Extending a lower bound as orbitals are added: one Na–Be σ bond and four empty orbitals of NaBe⁺ at 3.00 Å

NaBe⁺, with its nuclei 3.00 Å apart along z. We keep 2 electrons in 6 delocalized RHF/cc-pVTZ orbitals, named by their main parts, and freeze the other 12. Filled in the mean field: 1 = σ(Na–Be). Empty: 2 = px(Be), 3 = py(Be), 4 = sp(Na) − σ*(Na–Be) + pz(Be), 5 = sp(Na) + σ*(Na–Be) − pz(Be), 6 = σ*(Na–Be) + pz(Be).

Let a_p and b_p remove an up and a down electron from orbital p, and E_pq = a_p†a_q + b_p†b_q. Then H = Σ h_pq E_pq + ½ Σ (pq|rs) (E_pq E_rs − δ_qr E_ps) is defined by these rounded integrals, with h_pq = h_qp and (pq|rs) = (qp|rs) = (rs|pq). Any others are set to zero. That can drop small repulsion integrals, apart from their mean field, which we add to h. With that and the rounding, this H is only a model of the active space. Energies are in millihartree.
h11 = −841, h22 = −675, h33 = −675, h44 = −531, h55 = −504, h66 = −457, h15 = 19, h16 = 58, h45 = 128, h46 = −123
(11|11) = 349, (11|22) = 341, (11|33) = 341, (11|44) = 241, (11|55) = 184, (11|66) = 251, (22|22) = 372, (22|33) = 332, (22|44) = 235, (22|55) = 173, (22|66) = 237, (33|33) = 372, (33|44) = 235, (33|55) = 173, (33|66) = 237, (44|44) = 215, (44|55) = 184, (44|66) = 195, (55|55) = 200, (55|66) = 171, (66|66) = 206
(12|12) = 69, (13|13) = 69, (14|14) = 41, (15|15) = 22, (16|16) = 38, (23|23) = 20, (24|24) = 13, (34|34) = 13, (45|45) = 56, (46|46) = 38, (56|56) = 17
(11|15) = −19, (11|16) = −58, (11|45) = −77, (11|46) = 72, (22|14) = 15, (22|15) = −34, (22|16) = −48, (22|45) = −80, (22|46) = 72, (33|14) = 15, (33|15) = −34, (33|16) = −48, (33|45) = −80, (33|46) = 72, (44|14) = 12, (44|15) = −15, (44|16) = −18, (44|45) = −35, (44|46) = 39, (66|14) = −12, (66|16) = −37, (66|45) = −37, (66|46) = 40
(12|25) = −16, (12|26) = −12, (13|35) = −16, (13|36) = −12, (14|15) = −27, (14|16) = 21, (14|45) = −14, (14|46) = 12, (14|56) = −15, (15|45) = 19, (15|46) = −17, (15|56) = 13, (16|46) = −15, (45|46) = −39

We have numbered the empty orbitals roughly in order of falling occupation, from a preliminary diagonalization of the whole active space. We begin with orbitals 1 to 4, dropping every term of H that has another, and then bring back the others one at a time. H, E₀, the operators and the sums over orbitals always refer to the orbitals kept so far.

E₀ is the lowest energy of this finite-basis H for 2 electrons with total spin 0. ⟨H⟩ is linear in the moments γ_pq = ⟨E_pq⟩ and Γ(pq|rs) = ⟨E_pq E_rs⟩ − δ_qr γ_ps, the spin-free one- and two-electron reduced density matrices (RDMs). As H is real, we can take the state to be real, with γ_pq = γ_qp and Γ(pq|rs) = Γ(rs|pq) = Γ(qp|sr). Minimizing ⟨H⟩ over all values of the moments that meet a chosen set of necessary conditions is a semidefinite program, and gives a lower bound (the variational 2-RDM method, or bootstrap).

Our operators are the excitations E_pq, the triplet excitations M_pq = √6 b_p†a_q, the singlet pairs S_pq = b_q a_p + b_p a_q, the triplet pairs T_pq = √6 a_q a_p, the hole pairs S† and T†, and c_p = √2 a_p and c†. The square roots only clear fractions. Averaging a state over all directions of its spin leaves γ and Γ unchanged, so we always do so, for trial states too. Then γ and Γ determine the averages of our operators' products. Normal ordering gives
⟨E_pq†E_rs⟩ = δ_pr γ_qs + Γ(qp|rs)
⟨M_pq†M_rs⟩ = 3δ_pr γ_qs − Γ(qp|rs) − 2Γ(qs|rp)
⟨S_pq†S_rs⟩ = Γ(pr|qs) + Γ(ps|qr)

The N-representability conditions that we impose are:
- Sum rules, two for the number of electrons and one for the total spin: Σ γ_pp = 2, Σ_r Γ(pq|rr) = γ_pq and Σ_r Γ(pr|rq) = γ_pq.
- Box bounds: 0 ≤ γ_pp ≤ 2, 0 ≤ Γ(pp|qq) ≤ 4, and any other γ is within ±1 and Γ within ±2.
- ⟨A†A⟩ ≥ 0 for each single operator A above.
- The square O†O has ⟨O†O⟩ ≥ 0 for every real combination O of the operators in a chosen basis, so that their moment matrix ⟨A†B⟩ is positive semidefinite. It has a block for each type of operator, and the constant 1 counts as type E. Complete blocks give the P (S, T), Q (S†, T†) and G (E, M) conditions. With only two electrons, P alone would already be exact.

This H is small enough to diagonalize, so we do that first. To make a trial state, we take the main kets of the exact lowest state, and optimize and round their amplitudes. This trial state, which we don't normalize, gives an upper bound. In its kets, pq creates the singlet pair a_p†b_q† + a_q†b_p†, and pp creates a_p†b_p†.
ψ = 50|11⟩ − 8|22⟩ − 8|33⟩ − 4|44⟩
Its energy is U ≈ −1359.233, and its correlation energy, counted from its first ket, is 26. The orbitals hold 1.89, 0.05, 0.05 and 0.01 electrons. By the gap we mean U minus the lower bound, and by a gain or loss a rise or fall of the lower bound. We also solve with complete blocks beforehand, and use that bound and E₀ to judge our progress and decide when to stop.

We start with these operators in the basis:
Complete blocks: T†
The bound is then −1856.

At each step we look for single operators or small groups that would rule out the current minimizer, and shortlist them, mainly by cheap estimates that use ψ. We try each candidate by solving again, and keep the one that raises the bound most per operator. Those that we show or work through are picked afterwards: the winner, and a sample that favours large gains and violations. Choices are made before rounding, and ties or very near ties are broken arbitrarily. Gains, losses and computed bounds follow from the rounded gaps, so a very small gain or loss shows as zero. Moments, matrix entries, weights and other diagnostics are each rounded from unrounded values, so they can disagree in the last digits, or show as zero when small. Numbers are computed in floating point unless they are called proved. Proved bounds are rounded outwards, and the windows between them come from the printed numbers, as do percentages. By the minimizer we mean the optimal moments, taken near their analytic centre if they aren't unique.

The dual solution is a certificate: it writes ⟨H⟩ as the bound plus nonnegative terms, such as weighted squares. A term's slack is its value in ψ, so the slacks add up to the gap and show where the bound, or ψ, falls short. In a tight certificate, an operator's square can therefore have a large weight only if the operator nearly annihilates ψ. A certificate's split into squares isn't unique, so squares that we quote in different places can come from different splits.

Step 1. The gap is 497. We try 22 candidates, and show 11.
(a) The minimizer has Γ(23|23) = −2 (0.05 in ψ; coefficient 20 in ⟨H⟩, counting every term with this moment), Γ(24|24) = −2 (0.02 in ψ; coefficient 13 in ⟨H⟩), Γ(34|34) = −2 (0.02 in ψ; coefficient 13 in ⟨H⟩), Γ(11|11) = 1.99, Γ(12|12) = −2, Γ(13|13) = −2, Γ(14|14) = −2, Γ(22|22) = 0, Γ(33|33) = 0 and Γ(44|44) = 0.00. For O = S22 + S33 + S44 + 0.8 S11,
⟨O†O⟩ = 2Γ(22|22) + 2Γ(33|33) + 2Γ(44|44) + 1.28Γ(11|11) + 4Γ(23|23) + 4Γ(24|24) + 3.2Γ(12|12) + 4Γ(34|34) + 3.2Γ(13|13) + 3.2Γ(14|14) = 2.55 (diagonal) − 43.20 (cross terms) = −40.65, against 0.6 in ψ.
Adding S11, S22, S33 and S44 would constrain Γ(12|12), Γ(13|13), Γ(14|14), Γ(23|23) and 2 more, whose box-bound terms have slack 117 + 117 + 76 + 41 + 53 = 404. They gain 416.
(b) For O = S22 + S33 + S44,
⟨O†O⟩ = 2Γ(22|22) + 2Γ(33|33) + 2Γ(44|44) + 4Γ(23|23) + 4Γ(24|24) + 4Γ(34|34) = 0.00 + 0.00 + 0.00 − 8.00 − 8.00 − 8.00 = −24.00, against 0.6 in ψ.
Adding S22, S33 and S44 would constrain Γ(23|23), Γ(24|24) and Γ(34|34), whose box-bound terms have slack 41 + 26 + 26 = 93. They gain 92.
Gains from other candidates: E13 and E31 → 116; M11 and M14 → 61; M12 and M21 → 124; M12 and M42 → 12; M13 and M31 → 124; M34 and M43 → 26; S11, S22 and S33 → 285; S11†, S14† and S44† → 149; S11†, S22†, S33† and S44† → 399.
We keep S11, S22, S33 and S44. The new certificate has S11 in the square of S22 + S33 + 0.59 S44 + 0.44 S11, with weight 39, and its cross terms with S11 supply all of the coefficient 69 of Γ(12|12) in ⟨H⟩.

In tables, O combines the new operators, and perhaps some already in the basis, so that its square has a negative average at the minimizer.

Steps 2 and 3, showing only what we keep:
step | gap | add | O | ⟨O†O⟩ | in ψ | gain
2 | 81.1 | S14 | S14 − S44 | −6.4 | 0.02 | 67.6
3 | 13.46 | M11, M14 | M11 + M14 | −3.2 | 0.04 | 13.35

With 7 operators added, the gap is 0.113. We stop here, and accept this gap against the 0.107 that complete blocks would leave. We try removing each operator in turn, and drop T12†, T13†, T14†, T23†, T24† and T34†, which add little. The gap is then 0.113.

The sum-of-squares certificate for the conditions that we chose, rounded to rational numbers and verified in exact arithmetic, proves E₀ ≥ −1359.347.

With the trial state, we have proved −1359.347 ≤ E₀ ≤ −1359.232, a window of 0.115, or 0.44% of ψ's correlation energy. Our earlier diagonalization gave E₀ ≈ −1359.340, so the lower bound is off by 0.007 and the upper by 0.108.

Now bring back orbital 5, sp(Na) + σ*(Na–Be) − pz(Be). That can lower E₀, so the last lower bound need not hold.

As before, we first diagonalize H, solve with complete blocks, and make a trial state:
ψ = 100|11⟩ − 17|22⟩ − 17|33⟩ − 9|44⟩ + 8|45⟩ − 6|55⟩ − 3|15⟩
Its energy is U ≈ −1365.680, and its correlation energy, counted from its first ket, is 33. The orbitals hold 1.85, 0.05, 0.05, 0.03 and 0.02 electrons.

With the basis that we have, the bound is −3074.

No operator in the basis acts on the new orbital yet. So for as long as box bounds account for over 30% of the gap, we try whole classes of operators that do, and keep the class that gains most per operator if it closes at least a fifth of the gap. The gap is 1708.
Slack in each block or other part of the certificate, leaving out any that rounds to zero: box bounds 1702, single operators 5, M 1.
Terms with most slack, taking at most one from each block: 154(2 + Γ(45|55)) has 307; 84(2 + Γ(44|45)) has 167.
The off-diagonal moments that lower the minimizer's energy most, relative to ψ, are Γ(22|45) = 2 (0.00 in ψ; coefficient −160 in ⟨H⟩), Γ(33|45) = 2 (0.00 in ψ; coefficient −160 in ⟨H⟩) and γ45 = −1 (−0.02 in ψ; coefficient 256 in ⟨H⟩).
add | gain
E15, E25, E35, E45 | 76
E15, E25, E35, E45, E51, E52, E53, E54, E55 | 838
E51, E52, E53, E54 | 64
M15, M25, M35, M45 | 284
M15, M25, M35, M45, M51, M52, M53, M54, M55 | 1329
M51, M52, M53, M54 | 224
S15, S25, S35, S45, S55 | 1218
S15†, S25†, S35†, S45†, S55† | 81
T15, T25, T35, T45 | 120
T15†, T25†, T35†, T45† | 43
We keep S15, S25, S35, S45 and S55.

The gap is 490.
Terms with most slack: 68(2 + Γ(15|54)) has 136; 57(2 − Γ(14|51)) has 115.
Off the diagonal, the energy is lowered most by γ45 = −1 (−0.02 in ψ; coefficient 256 in ⟨H⟩), Γ(15|22) = 1.64 (0.00 in ψ; coefficient −68 in ⟨H⟩) and Γ(15|33) = 1.64 (0.00 in ψ; coefficient −68 in ⟨H⟩).
add | gain
E15, E25, E35, E45 | 128
E15, E25, E35, E45, E51, E52, E53, E54, E55 | 241
E51, E52, E53, E54 | 107
M15, M25, M35, M45 | 257
M15, M25, M35, M45, M51, M52, M53, M54, M55 | 486
M51, M52, M53, M54 | 163
S15†, S25†, S35†, S45†, S55† | 41
T15, T25, T35, T45 | 135
T15†, T25†, T35†, T45† | 51
We keep M15, M25, M35 and M45.

The gap is 233.3.
Slack by part: box bounds 224, M 2, S 7.
Terms with most slack: 63(2 + Γ(11|45)) has 127; 34(2 + Γ(15|44)) has 68.
Off the diagonal, the energy is lowered most by γ45 = −0.73 (−0.02 in ψ; coefficient 256 in ⟨H⟩), Γ(22|45) = 0.66 (0.00 in ψ; coefficient −160 in ⟨H⟩) and Γ(33|45) = 0.66 (0.00 in ψ; coefficient −160 in ⟨H⟩).
add | gain
E15, E25, E35, E45 | 24.9
E15, E25, E35, E45, E51, E52, E53, E54, E55 | 140.6
E51, E52, E53, E54 | 44.3
M51, M52, M53, M54 | 121.7
M51, M52, M53, M54, M55 | 229.4
S15†, S25†, S35†, S45†, S55† | 10.0
T15, T25, T35, T45 | 89.4
T15†, T25†, T35†, T45† | 29.3
We keep M51, M52, M53, M54 and M55.

If a square averages to −v at the minimizer, forcing it up to zero should raise the bound by about kv²/2, where k is its stiffness. A new operator often gains more than that, since it allows other squares too. One extra solve gives the stiffness of every square: 1/k = gᵀ(∇²Φ)⁻¹g, where g is the gradient of that average with respect to the independent moments, and Φ = −μ Σ log det is the interior-point solver's barrier, summed over the blocks and scalar inequalities, at the central path's point with μ = gap/200. These estimates can be a poor guide, so we leave them out at steps where box bounds account for much of the gap.

Step 1. The gap is 3.89. We try 22 candidates, and show 9.
add | lowest eigenvector of the enlarged matrix | eigenvalue −v | eigenvector's square in ψ | k | kv²/2 | gain
E14, E54, E55 | 0.7 E14 − 0.6 E54 − 0.5 E55 | −0.071 | 0.016 | 480 | 1.2 | 2.62
M33 | 0.8 M33 − 0.5 M15 + 0.4 M11 + 0.2 M14 + … | −0.027 | 0.017 | 0.0069 | <0.01 | 0.00
M41 | 0.7 M14 − 0.6 M15 − 0.3 M54 − 0.2 M41 + … | −0.15 | 0.019 | 320 | 3.6 | 3.76
S12 | 0.7 S12 − 0.7 S25 | −0.0095 | 0 | 0.010 | <0.01 | 0.00
S34 | 0.7 S34 − 0.7 S35 | −0.026 | 0 | 0.010 | <0.01 | 0.00
T12, T25 | 0.7 T12 + 0.7 T25 | −0.10 | 0 | 0.010 | <0.01 | 0.00
T13, T35 | 0.7 T13 + 0.7 T35 | −0.10 | 0 | 0.010 | <0.01 | 0.00
T14, T15, T45 | 0.6 T45 − 0.6 T14 − 0.5 T15 | −0.31 | 0 | 44 | 2.1 | 3.76
T14, T45 | 0.7 T14 − 0.7 T45 | −0.20 | 0 | 47 | 0.94 | 1.56
We keep M41. To see why M14 and M41 go together, note that M14|44⟩ = −M41|11⟩. These kets have amplitudes −9 and 100 in ψ, so they cancel in M14 − 0.09 M41. Its square averages to 0.035 in ψ, against 0.080 for M14 alone. The new certificate has M41 in the square of M14 − 0.63 M15 − 0.46 M54 − 0.15 M41 + …, with weight 30, and its cross terms with M41 supply 26 of the coefficient 41 of Γ(14|14) in ⟨H⟩.

With 15 operators added, the gap is 0.127. We stop here, and accept this gap against the 0.127 that complete blocks would leave. We try removing each operator in turn, and drop M25, M35, M52, M53, S25 and S35, which add little. The gap is then 0.127.

The sum-of-squares certificate for the conditions that we chose, rounded to rational numbers and verified in exact arithmetic, proves E₀ ≥ −1365.807.

With the trial state, we have proved −1365.807 ≤ E₀ ≤ −1365.679, a window of 0.128, or 0.39% of ψ's correlation energy. Our earlier diagonalization gave E₀ ≈ −1365.8068, so the lower bound is off by 0.0002 and the upper by 0.1278.

Now bring back orbital 6, σ*(Na–Be) + pz(Be).

As before, we first diagonalize H, solve with complete blocks, and make a trial state:
ψ = 200|11⟩ − 33|22⟩ − 33|33⟩ − 21|44⟩ + 16|45⟩ − 13|66⟩ − 12|46⟩ − 12|55⟩ − 9|15⟩ + 5|14⟩ + 5|56⟩
Its energy is U ≈ −1371.026, and its correlation energy, counted from its first ket, is 38. The orbitals hold 1.82, 0.05, 0.05, 0.04, 0.02 and 0.02 electrons.

With the basis that we have, the bound is −4326.

The gap is 2955.
Slack by part: box bounds 2949, single operators 4, M 2.
Terms with most slack: 144(2 − Γ(46|55)) has 287; 94(2 + Γ(16|55)) has 188.
Off the diagonal, the energy is lowered most by γ46 = 1 (0.02 in ψ; coefficient −246 in ⟨H⟩), Γ(11|46) = −1.67 (0.00 in ψ; coefficient 144 in ⟨H⟩) and Γ(22|46) = −1.67 (0.00 in ψ; coefficient 144 in ⟨H⟩).
add | gain
E16, E26, E36, E46, E56 | 124
E16, E26, E36, E46, E56, E61, E62, E63, E64, E65, E66 | 674
E61, E62, E63, E64, E65 | 106
M16, M26, M36, M46, M56 | 1491
M16, M26, M36, M46, M56, M61, M62, M63, M64, M65, M66 | 2303
M61, M62, M63, M64, M65 | 1411
S16, S26, S36, S46, S56, S66 | 1824
S16†, S26†, S36†, S46†, S56†, S66† | 248
T16, T26, T36, T46, T56 | 0
T16†, T26†, T36†, T46†, T56† | 0
We keep S16, S26, S36, S46, S56 and S66.

The gap is 1131.
Slack by part: box bounds 1129, M 1, S 1.
Terms with most slack: 102(2 − Γ(46|55)) has 204; 86(2 + Γ(45|66)) has 172.
Off the diagonal, the energy is lowered most by γ46 = 1 (0.02 in ψ; coefficient −246 in ⟨H⟩), Γ(16|22) = 2 (0.00 in ψ; coefficient −96 in ⟨H⟩) and Γ(16|33) = 2 (0.00 in ψ; coefficient −96 in ⟨H⟩).
add | gain
E16, E26, E36, E46, E56 | 290
E16, E26, E36, E46, E56, E61, E62, E63, E64, E65, E66 | 347
E61, E62, E63, E64, E65 | 267
M16, M26, M36, M46, M56 | 764
M16, M26, M36, M46, M56, M61, M62, M63, M64, M65, M66 | 1037
M61, M62, M63, M64, M65 | 615
S16†, S26†, S36†, S46†, S56†, S66† | 0
T16, T26, T36, T46, T56 | 292
T16†, T26†, T36†, T46†, T56† | 48
We keep M16, M26, M36, M46 and M56.

Step 1. The gap is 367. We try 22 candidates, and show 10.
Terms with most slack: the square of S11 − 0.41 S46 − 0.27 S22 − 0.27 S33 + … with weight 47 has 201; the square of M54 − 0.77 M41 − 0.59 M11 − 0.46 M14 + … with weight 26 has 99.
(a) The minimizer has Γ(45|64) = 2 (−0.01 in ψ; coefficient −78 in ⟨H⟩) and Γ(45|66) = −1.52 (0.00 in ψ; coefficient −74 in ⟨H⟩). For A = M44, B = M56 and C = M46,
⟨A†A⟩ = 3γ44 − 3Γ(44|44) = 0.79
⟨A†B⟩ = −Γ(44|56) − 2Γ(45|64) = −2.18, ⟨B†B⟩ = 3γ66 − 2Γ(55|66) − Γ(56|65) = 1.83
⟨A†C⟩ = 3γ46 − 3Γ(44|46) = 1.88, ⟨B†C⟩ = −2Γ(45|66) − Γ(46|65) = 1.27, ⟨C†C⟩ = 3γ66 − 2Γ(44|66) − Γ(46|64) = 2.46
So O = A + 0.8B − 0.6C has ⟨O†O⟩ = −4.1, against 0.09 in ψ.
Adding M44 would give the enlarged matrix the lowest eigenvalue −2.5, whose eigenvector's square has stiffness 43, which suggests a gain of 134. It gains 184.
(b) The minimizer has Γ(34|63) = 1.51 (0.00 in ψ; coefficient 0 in ⟨H⟩) and Γ(44|56) = −1.82 (−0.01 in ψ; coefficient 0 in ⟨H⟩). For A = M33, B = M45 and C = M46,
⟨A†A⟩ = 3γ33 − 3Γ(33|33) = 0
⟨A†B⟩ = −Γ(33|45) − 2Γ(34|53) = 1.17, ⟨B†B⟩ = 3γ55 − 2Γ(44|55) − Γ(45|54) = 1.27
⟨A†C⟩ = −Γ(33|46) − 2Γ(34|63) = −1.70, ⟨B†C⟩ = 3γ56 − 2Γ(44|56) − Γ(45|64) = 1.10, ⟨C†C⟩ = 3γ66 − 2Γ(44|66) − Γ(46|64) = 2.46
So O = A − 0.6B + 0.6C has ⟨O†O⟩ = −2.9, against 0.03 in ψ.
Adding M33 would give eigenvalue −2.7 and stiffness 0.39, so we expect 1. It gains 0.
Gains from other candidates: E54, E55 and E64 → 255; M22 → 0; M31 → 0; M34 → 0; M61 → 52; S35 → 0; T45 and T46 → 73; T45 and T56 → 192.
We keep M44. The operator M44 + 1.3 M45 takes an electron from the combination of orbitals φ4 + 1.3φ5 (where φ_p is orbital p), which holds only 0.001 electrons. So its square averages to only 0.010 in ψ, against 0.058 for M44 alone. The new certificate has M44 in the square of M55 − 0.82 M46 + 0.77 M44 + 0.41 M45 + …, with weight 54, and its cross terms with M44 supply −206 of the coefficient −246 of γ46 in ⟨H⟩.

Step 2. The gap is 183.0. We try 21 candidates, and show 12.
Terms with most slack: the square of M55 + 0.96 M16 + 0.85 M54 + 0.76 M45 + … with weight 24 has 65; 17(2 − Γ(46|65)) has 35.
(a) The minimizer has Γ(46|65) = 2 (0.00 in ψ; coefficient 0 in ⟨H⟩), γ44 = 0.27, γ55 = 0.33, γ66 = 0.96, Γ(44|55) = 0.02, Γ(45|45) = −0.03, Γ(45|54) = 0.02, Γ(45|66) = −1.73 and Γ(66|66) = 0.46. For O = M66 + 0.8 M54 + 0.7 M45,
⟨O†O⟩ = [3γ66 − 3Γ(66|66)] + 0.64[3γ44 − 2Γ(44|55) − Γ(45|54)] + 0.49[3γ55 − 2Γ(44|55) − Γ(45|54)] − 3[Γ(45|66) + 2Γ(46|65)] − 3.36Γ(45|45) = 1.50 + 0.48 + 0.46 − 6.81 + 0.10 = −4.27, against 0.08 in ψ.
Adding M66 would give eigenvalue −3.2 and stiffness 23, so we expect 118. It gains 125.3.
(b) The minimizer has Γ(46|55) = 1.36 (0.00 in ψ; coefficient 0 in ⟨H⟩), Γ(46|64) = 0.10 and Γ(55|55) = 0.01. For O = E55 − E64,
⟨O†O⟩ = [γ55 + Γ(55|55)] + [γ44 + Γ(46|64)] − 2Γ(46|55) = 0.34 + 0.37 − 2.72 = −2.01, against 0.07 in ψ.
Adding E55 and E64 would give eigenvalue −1.0 and stiffness 180, so we expect 90. They gain 57.6.
Gains from other candidates: E55, E64 and E65 → 114.7; M22 → 0.0; M64 → 63.6; M65 → 40.0; S12 → 0.0; S34 → 0.0; T14, T46 and T56 → 100.1; T15, T46 and T56 → 101.0; T45, T46 and T56 → 176.8; T45 and T56 → 102.6.
We keep M66, which flips the spin in σ*(Na–Be) + pz(Be).

Step 3. The gap is 57.7. We try 16 candidates, and show 10.
Slack by part: M 34, S 24.
add | eigenvector | −v | in ψ | k | kv²/2 | gain
E54, E56 | 0.7 E54 + 0.7 E56 | −0.30 | 0.060 | 240 | 11 | 11.9
M61 | 0.5 M46 − 0.4 M61 + 0.4 M16 + 0.4 M66 + … | −0.50 | 1.1 | 78 | 10 | 14.4
M64 | 0.6 M64 + 0.4 M46 − 0.3 M55 − 0.3 M15 + … | −0.86 | 0.016 | 83 | 31 | 33.5
S24 | 0.7 S24 + 0.7 S26 | −0.23 | 0 | 0.17 | <0.1 | 0.0
S25 | 0.7 S26 − 0.7 S25 | −0.089 | 0 | 0.15 | <0.1 | 0.0
S34 | 0.7 S34 + 0.7 S36 | −0.23 | 0 | 0.17 | <0.1 | 0.0
S35 | 0.7 S36 − 0.7 S35 | −0.089 | 0 | 0.15 | <0.1 | 0.0
T14, T45, T56 | 0.7 T56 + 0.5 T45 − 0.5 T14 | −2.6 | 0 | 22 | 74 | 49.7
T15, T45, T56 | 0.6 T56 + 0.6 T45 − 0.5 T15 | −2.3 | 0 | 38 | 101 | 54.3
T45, T56 | 0.7 T45 + 0.7 T56 | −1.6 | 0 | 36 | 46 | 47.8
We keep M64. The operator M64 − 1.7 M66 takes an electron from the combination of orbitals φ4 − 1.7φ6, which holds only 0.002 electrons. So its square averages to only 0.011 in ψ, against 0.10 for M64 alone. The new certificate has M64 in the square of M55 + 0.71 M66 − 0.63 M46 − 0.55 M64 + …, with weight 38.

Step 4. The gap is 24.17. We try 15 candidates, and show 9.
Slack by part: M 17.6, S 6.6.
Terms with most slack: the square of M16 − 0.81 M56 + 0.5 M45 + 0.49 M66 + … with weight 18 has 11; the square of S66 + 0.87 S16 − 0.81 S45 − 0.71 S14 + … with weight 14 has 7.
add | eigenvector | −v | in ψ | k | kv²/2 | gain
E54, E56 | 0.7 E56 + 0.7 E54 | −0.10 | 0.058 | 370 | 1.9 | 2.01
M61 | 0.6 M16 + 0.4 M14 − 0.4 M56 − 0.3 M61 + … | −0.20 | 0.36 | 140 | 2.8 | 4.87
S12 | 0.7 S12 − 0.7 S26 | −0.17 | 0 | 0.064 | <0.01 | 0.00
S13 | 0.7 S13 − 0.7 S36 | −0.17 | 0 | 0.064 | <0.01 | 0.00
S25 | 0.7 S25 − 0.7 S26 | −0.083 | 0 | 0.061 | <0.01 | 0.00
S35 | 0.7 S35 − 0.7 S36 | −0.083 | 0 | 0.061 | <0.01 | 0.00
T15, T45, T46 | 0.6 T15 − 0.6 T45 − 0.5 T46 | −1.4 | 0 | 19 | 19 | 20.55
T15, T45, T56 | 0.6 T45 − 0.6 T15 + 0.5 T56 | −1.6 | 0 | 21 | 27 | 23.80
T45, T56 | 0.7 T45 + 0.7 T56 | −0.79 | 0 | 48 | 15 | 19.91
We keep T45 and T56.

Step 5. The gap is 4.26. We try 19 candidates, and show 7.
Terms with most slack: the square of M16 − 0.7 M44 − 0.69 M56 + 0.33 M54 + … with weight 21 has 2.7; the square of S66 − 0.81 S45 + 0.63 S56 + 0.47 S46 + … with weight 40 has 0.8.
add | eigenvector | −v | in ψ | k | kv²/2 | gain
E16, E55 | 0.8 E16 + 0.7 E55 | −0.15 | 0.019 | 200 | 2.3 | 2.28
M61 | 0.7 M16 + 0.6 M14 + 0.2 M45 − 0.1 M61 + … | −0.10 | 0.023 | 510 | 2.6 | 3.01
S13 | 0.7 S13 − 0.7 S36 | −0.087 | 0 | 0.011 | <0.01 | 0.00
S24 | 0.7 S24 + 0.7 S26 | −0.030 | 0 | 0.011 | <0.01 | 0.00
T15 | 0.7 T15 − 0.6 T56 − 0.4 T45 | −0.62 | 0 | 22 | 4.2 | 3.89
T16 | 0.7 T16 + 0.6 T56 − 0.4 T45 | −0.037 | 0 | 190 | 0.13 | 0.17
T46 | 0.7 T46 + 0.6 T45 + 0.4 T56 | −0.29 | 0 | 60 | 2.5 | 2.89
We keep T15. The new certificate has T15 in the square of T15 − 0.03 T56 − 0.019 T45, with weight 290, and its cross terms with T15 supply 11 of the coefficient 38 of Γ(15|54) in ⟨H⟩.

With 17 operators added, the gap is 0.367. We stop here, and accept this gap against the 0.012 that complete blocks would leave. We try removing each operator in turn, and drop M26, M36, S26 and S36, which add little. The gap is then 0.367.

The sum-of-squares certificate for the conditions that we chose, rounded to rational numbers and verified in exact arithmetic, proves E₀ ≥ −1371.394. These are some of its main squares:
weight | operator | slack
216 | S46 − 0.21 S45 + 0.2 S56 − 0.15 S16 + … | <0.0001
179 | S45 + 0.38 S55 + 0.26 S44 + 0.25 S14 + … | 0.0004
98 | S22 + 0.18 S11 − 0.08 S15 − 0.06 S16 + … | 0.002
98 | S33 + 0.17 S11 − 0.08 S15 − 0.06 S16 + … | 0.002
67 | M66 + 0.9 M55 + 0.88 M44 + 0.7 M11 + … | 0.044
Since S56 takes an electron from the nearly empty σ*(Na–Be) + pz(Be), it nearly annihilates ψ, and its square averages to only 0.0023 there.

With the trial state, we have proved −1371.394 ≤ E₀ ≤ −1371.025, a window of 0.369, or 1.0% of ψ's correlation energy. Our earlier diagonalization gave E₀ ≈ −1371.038, so the lower bound is off by 0.356 and the upper by 0.013.

Here is a summary, with the gaps that complete blocks would leave, alone and with the T1 and T2 conditions (⟨O†O + OO†⟩ ≥ 0 for every cubic O):
orbitals | operators kept | gap | with P, Q and G | with T1 and T2 too
4 | 7 | 0.113 | 0.107 | 0.107
5 | 16 | 0.127 | 0.127 | 0.127
6 | 29 | 0.367 | 0.012 | 0.012